TE gap above band 3 of a hexagonal photonic crystal of round holes, with plane group p31m

Light in the plane of an infinite crystal obeys −∇·(∇H/ε) = (2πν)² H, for the field perpendicular to the plane, where ν is 1 over the vacuum wavelength. The cell is spanned by two unit vectors 120° apart. With centres in fractional coordinates, ε = 1 in discs of radius 0.22 centred at (0, 0.4), (0.4, 0) and (0.6, 0.6); and ε = 12 elsewhere. Bound max ν₃(k) and min ν₄(k) over the Brillouin zone.

Bounds, including that on |k|, are rounded outwards (lower ones down, upper ones up). So are the percentages that bound gap/midgap, which come from the printed bounds on ν.

Wave vectors are listed in the reciprocal basis, so exp(2πi G·r) is periodic for integers G = (h, j), and |G|² = (4/3)[h² + hj + j²]. The discs fill f = 3×π×0.22²/(√3/2) ≈ 0.52673 of the cell. So 1/ε has mean 0.5662 and Fourier coefficients (11/12) × f F S, where F = 2J₁(x)/x at x = 2π|G| × radius, and S is the mean of exp(−2πi G·r) over the centres. These are the first few, with each entry calculated from unrounded values:

G | G² | x | F | S | coefficient
(1, 0) | 4/3 | 1.60 | 0.714 | −0.206 | −0.0710
(1, 1) | 4 | 2.76 | 0.305 | −0.436 − 0.709i | −0.0642 − 0.1043i
(2, 0) | 16/3 | 3.19 | 0.166 | 0.539 | 0.0431
(2, 1) | 28/3 | 4.22 | −0.069 | −0.064 + 0.438i | 0.0021 − 0.0147i
(3, 0) | 12 | 4.79 | −0.124 | 0.539 | −0.0322
(2, 2) | 16 | 5.53 | −0.123 | −0.064 + 0.438i | 0.0038 − 0.0260i
(3, 1) | 52/3 | 5.75 | −0.110 | −0.436 − 0.709i | 0.0232 + 0.0377i

Write [g] for a function's matrix in the kept plane waves. Ritz's method, with [1/ε], gives upper bounds. By Cauchy–Schwarz, multiplication by a positive g is at least the operator that is [1/g]⁻¹ on those waves and 0 on the rest. Apply that to g = 1/ε − 1/c, with a constant c > 12. The omitted waves then decouple and see ε = c. So replacing [1/ε] by 1/c + [1/g]⁻¹ gives lower bounds, so long as each omitted wave has |k + G|² ≥ cν².

Symmetry and time reversal leave 1/12 of the zone, a triangle with corners Γ = (0, 0), M = (1/2, 0) and K = (1/3, 1/3). There |k| ≤ 0.667, so c = (least omitted |G| − 0.667)²/0.58², rounded down, serves up to ν = 0.58. The usual inverse rule, [ε]⁻¹, is the limit c → ∞, which has no such guarantee. Where a coarse search puts the edges:

waves | next G² | c | ν₃ at Γ | ν₄ at Γ | ν₄ by the inverse rule | time
19 | 28/3 | 16.9 | [0.372, 0.684] | [0.427, 0.739] | 0.493 | 7 ms
61 | 76/3 | 56.6 | [0.422, 0.574] | [0.491, 0.574] | 0.496 | 17 ms
199 | 76 | 192 | [0.428, 0.482] | [0.498, 0.537] | 0.499 | 0.2 s
595 | 676/3 | 611 | [0.429, 0.452] | [0.499, 0.520] | 0.500 | 3.3 s

With 595 waves, the symmetry points and corners have:

k | vacuum ν² | ν₃ | ν₄
Γ | 0, 4/3 (×6) | [0.429, 0.452] | [0.499, 0.520]
M | 1/3 (×2), 1 (×2) | [0.386, 0.408] | [0.522, 0.547]
K | 4/9 (×3), 16/9 (×3) | [0.324, 0.344] | [0.545, 0.570]

The quadratic form is convex in k. So on a triangle, the top Ritz value in the centre's three lowest states is greatest at a corner, and bounds ν₃ from above. Five triangles give ν₃ ≤ 0.466:

corners | its ν there
Γ, (1/8, 0), (1/12, 1/12) | 0.466, 0.446, 0.444
(1/12, 1/12), (1/4, 0), (1/6, 1/6) | 0.447, 0.438, 0.412
(1/8, 0), (1/4, 0), (1/12, 1/12) | 0.446, 0.434, 0.444
(1/6, 1/6), M, K | 0.427, 0.449, 0.367
(1/4, 0), M, (1/6, 1/6) | 0.436, 0.433, 0.425

For ν₄, take the lower-bound form, replace it by its tangent in k at the centre, and add a large penalty, of rank three, on its own three lowest states there. The least eigenvalue is then at most ν₄², and concave in k, so it's least at a corner. Five triangles give ν₄ ≥ 0.494:

corners | its ν there
Γ, (1/8, 0), (1/12, 1/12) | 0.494, 0.504, 0.504
(1/12, 1/12), (1/4, 0), (1/6, 1/6) | 0.503, 0.509, 0.518
(1/8, 0), (1/4, 0), (1/12, 1/12) | 0.504, 0.511, 0.504
(1/6, 1/6), M, K | 0.507, 0.497, 0.530
(1/4, 0), M, (1/6, 1/6) | 0.510, 0.509, 0.510

Now bisect the worst cell repeatedly, each half keeping its parent's bound if that is better.

triangles | max ν₃ ≤ | min ν₄ ≥ | gap/midgap ≥ | time
1 + 1 | 0.582 | 0.415 | not proved | 2.2 s
5 + 5 | 0.466 | 0.494 | 5.8% | 11 s
20 + 20 | 0.452 | 0.499 | 9.8% | 47 s

So 0.452 < ν < 0.499 has no TE mode. Conversely ν₃ ≥ 0.429 at Γ and ν₄ ≤ 0.520 there too, which encloses both edges and limits the ratio to 19.2%. Before rounding, the cutoff's uncertainty in those two levels makes up nearly all of the enclosures' combined width. Those two Ritz states hold 86% and 83% of their electric energy where ε = 12.

With 301 waves and other sizes:

radius | max ν₃ | min ν₄
0.19 | [0.381, 0.398] | [0.442, 0.464]
0.21 | [0.409, 0.434] | [0.477, 0.505]
0.23 | [0.453, 0.510] | [0.521, 0.555]
0.25 | [0.538, 0.670] | [0.577, 0.670]